Lehmann's bounds on four ¹B₂ levels of two electrons on charges 3/2, 3/2, 3/2 and 1 (square, R = 1.5 bohr)

Two electrons move in the continuum around fixed point charges: X(1), X(2), X(3) and X(4) go round a square of side R, where R = 1.5. In atomic units Ĥ = h₁ + h₂ + 1/r₁₂, with h = −∇²/2 − (3/2)/r_X(1) − (3/2)/r_X(2) − (3/2)/r_X(3) − 1/r_X(4). Energies omit the Coulomb energy among the centres, 2·(3/2)/1.5 + 2·(9/4)/1.5 + (3/2)/2.121 + (9/4)/2.121 ≈ 6.768. The point group is C2v, with X(1) at (0, 1.06, −0.10), X(2) at (0, 0, 0.96), X(3) at (0, −1.06, −0.10) and X(4) at (0, 0, −1.16). In the sector ¹B₂ (transforming like y), the levels are E₀ ≤ E₁ ≤ …, with each multiplet counted once. Enclose the lowest few together.

Energy bounds are rounded outwards (lower ones and ρ down, upper ones up), and certified gaps are rounded up. Heights above E₀ and their percentages come from the printed bounds.

The states of h below −0.7 are counted by the eigenvalues above 1 of its Birman–Schwinger kernel. Expanding that in 1540 Sturmians, with a bound on the rest, shows that eigenvalue number 30 is at most 0.971, so there are only 29: 12×a₁ + 7×b₂ + 7×b₁ + 3×a₂. Gaussian orbitals |i⟩ approximate those, and 5×a₁ + 3×b₂ + a₂ + b₁ more allow for correlation. Bounds on their residuals prove h ≥ Σ eᵢ|i⟩⟨i| − 0.7(1 − P), where P projects on all 39. These are the main ones used below, with their radius about the centre of charge, their mean inverse distance from each kind of centre (which shows where they sit) and their e:

orbital | √⟨r²⟩ | ⟨1/r_X(1)⟩ | ⟨1/r_X(2)⟩ | ⟨1/r_X(4)⟩ | e
1a₁ | 1.13 | 0.94 | 1.10 | 0.74 | −4.024
1b₂ | 1.40 | 1.15 | 0.66 | 0.64 | −3.156
2a₁ | 1.42 | 0.70 | 1.21 | 0.90 | −2.962
3a₁ | 1.7 | 0.82 | 0.67 | 0.94 | −2.124
4a₁ | 2.4 | 0.52 | 0.56 | 0.50 | −1.810
2b₂ | 2.2 | 0.56 | 0.58 | 0.52 | −1.658
3b₂ | 3.0 | 0.49 | 0.38 | 0.39 | −1.418
4b₂ | 3.1 | 0.40 | 0.39 | 0.40 | −1.024

Without repulsion a configuration has its bare energy, the sum of its e. A state with an electron outside P is only known to lie above −4.024 − 0.7 = −4.724, a ceiling on every bound from these orbitals. Bazley's projection restores part of the repulsion: by Cauchy–Schwarz, 1/r₁₂ is at least the operator that is (Q r₁₂ Q)⁻¹ on a set Q of configurations and 0 elsewhere, so that replacement lowers every level.

Alone in Q, a configuration is lifted by 1/⟨r₁₂⟩, which is less than its true ⟨1/r₁₂⟩, while the others stay at their bare energies. The lowest few are:

sector | configuration | bare | ⟨r₁₂⟩ | bare + 1/⟨r₁₂⟩ | ⟨1/r₁₂⟩
¹B₂ | 1a₁ 1b₂ | −4.024 − 3.156 = −7.180 | 1.340 | −6.43 | 0.984
¹B₂ | 1b₂ 2a₁ | −3.156 − 2.962 = −6.118 | 1.812 | −5.57 | 0.698
¹B₂ | 1a₁ 2b₂ | −4.024 − 1.658 = −5.682 | 2.245 | −5.24 | 0.579
¹B₂ | 1a₁ 3b₂ | −4.024 − 1.418 = −5.442 | 3.003 | −5.11 | 0.435
¹B₂ | 1b₂ 3a₁ | −3.156 − 2.124 = −5.280 | 1.773 | −4.72 | 0.801
¹B₂ | 1a₁ 4b₂ | −4.024 − 1.024 = −5.048 | 3.122 | −4.73 | 0.394
¹B₂ | 1b₂ 4a₁ | −3.156 − 1.810 = −4.966 | 2.478 | −4.56 | 0.520

That projection supplies a ρ ≤ Eₙ. Take the lowest n Ritz functions ψ of K correlated Gaussians, with upper bounds λ and residuals r = (Ĥ − λ)ψ. If their matrix of (Ĥ − x)(Ĥ − ρ) has k negative eigenvalues, then at least k levels lie between x and ρ, so Eₙ₋ₖ > x. That is Lehmann's bound. Even with half its kinetic energy, h is certified to stay above −5.2. So with T the electrons' kinetic energy and any s > 0, Ĥ + c ≥ (T + s)/2 for c = 10.4 + s/2. Dividing the product by Ĥ + c gives a weighted bound, in which (ρ + c)μ takes the place of ‖r‖² when x is near λ, for a certified μ ≥ 2⟨r|(T + s)⁻¹|r⟩. For comparison, "one by one" estimates the gap from applying that to single functions from the top down, each taking as its ρ the better of the result for the level above and Bazley's bound on it.

¹B₂ has 17·10 (a₁⊗b₂) + 8·4 (b₁⊗a₂) = 202 configurations. With Q made from the lowest orbitals:

orbitals | size of Q | E₀ ≥ | E₁ ≥ | E₂ ≥ | E₃ ≥ | E₄ ≥
2 | 1 | −6.434 | −6.118 | −5.682 | −5.442 | −5.280
3 | 2 | −6.432 | −5.682 | −5.558 | −5.442 | −5.280
6 | 4 | −6.412 | −5.682 | −5.555 | −5.442 | −5.048
9 | 11 | −6.401 | −5.556 | −5.442 | −5.197 | −5.048
13 | 21 | −6.387 | −5.546 | −5.196 | −5.092 | −5.048
29 | 105 | −6.376 | −5.540 | −5.175 | −5.080 | −4.737
34 | 156 | −6.363 | −5.531 | −5.152 | −5.077 | −4.728
39 | 202 | −6.339 | −5.520 | −5.150 | −5.062 | −4.728

Take n = 4, ρ = −4.728, s = 2 and c = 11.4. In brackets is each Ritz value's gap to its weighted lower bound, with both rounded outwards:

K | λ₀ | λ₁ | λ₂ | λ₃ | seconds
8 | −6.201 (3.377) | −5.345 (3.811) | −4.861 (2.246) | −4.854 (2.026) | 0.6
16 | −6.242 (1.187) | −5.432 (1.449) | −5.048 (1.615) | −4.960 (1.421) | 1.3
32 | −6.277 (0.164) | −5.474 (0.725) | −5.084 (0.828) | −5.028 (0.750) | 2.6
64 | −6.290 (0.040) | −5.495 (0.108) | −5.115 (0.234) | −5.044 (0.207) | 7.6
128 | −6.2938 (0.0069) | −5.500 (0.021) | −5.120 (0.056) | −5.048 (0.040) | 25
256 | −6.2944 (0.0012) | −5.5013 (0.0031) | −5.1217 (0.0087) | −5.0492 (0.0080) | 100

At K = 256, the certified gaps compare with the estimates from the matrix's diagonal alone:

level | ‖r‖²/(ρ − λ) | unweighted gap | μ(ρ + c)/(ρ − λ) | weighted gap | one by one
E₀ | 0.246/1.5664 ≈ 0.16 | 0.17 | 0.000248·6.672/1.5664 ≈ 0.0011 | 0.0012 | 0.0019
E₁ | 0.265/0.7733 ≈ 0.34 | 0.35 | 0.000343·6.672/0.7733 ≈ 0.0030 | 0.0031 | 0.0061
E₂ | 0.222/0.3937 ≈ 0.56 | 0.66 | 0.000508·6.672/0.3937 ≈ 0.0086 | 0.0087 | 0.050
E₃ | 0.234/0.3212 ≈ 0.73 | 0.63 | 0.000379·6.672/0.3212 ≈ 0.0079 | 0.0080 | 0.0079

level | leading configurations (uncertified) | best enclosure | height above E₀
E₀ | 1a₁ 1b₂ 95% | [−6.2956, −6.2944] | —
E₁ | 1b₂ 2a₁ 85%, 1a₁ 2b₂ 11% | [−5.5044, −5.5013] | [0.7900, 0.7943] (±0.27%)
E₂ | 1a₁ 2b₂ 81%, 1b₂ 2a₁ 9% | [−5.1304, −5.1217] | [1.1640, 1.1739] (±0.42%)
E₃ | 1a₁ 3b₂ 91% | [−5.0572, −5.0492] | [1.2372, 1.2464] (±0.37%)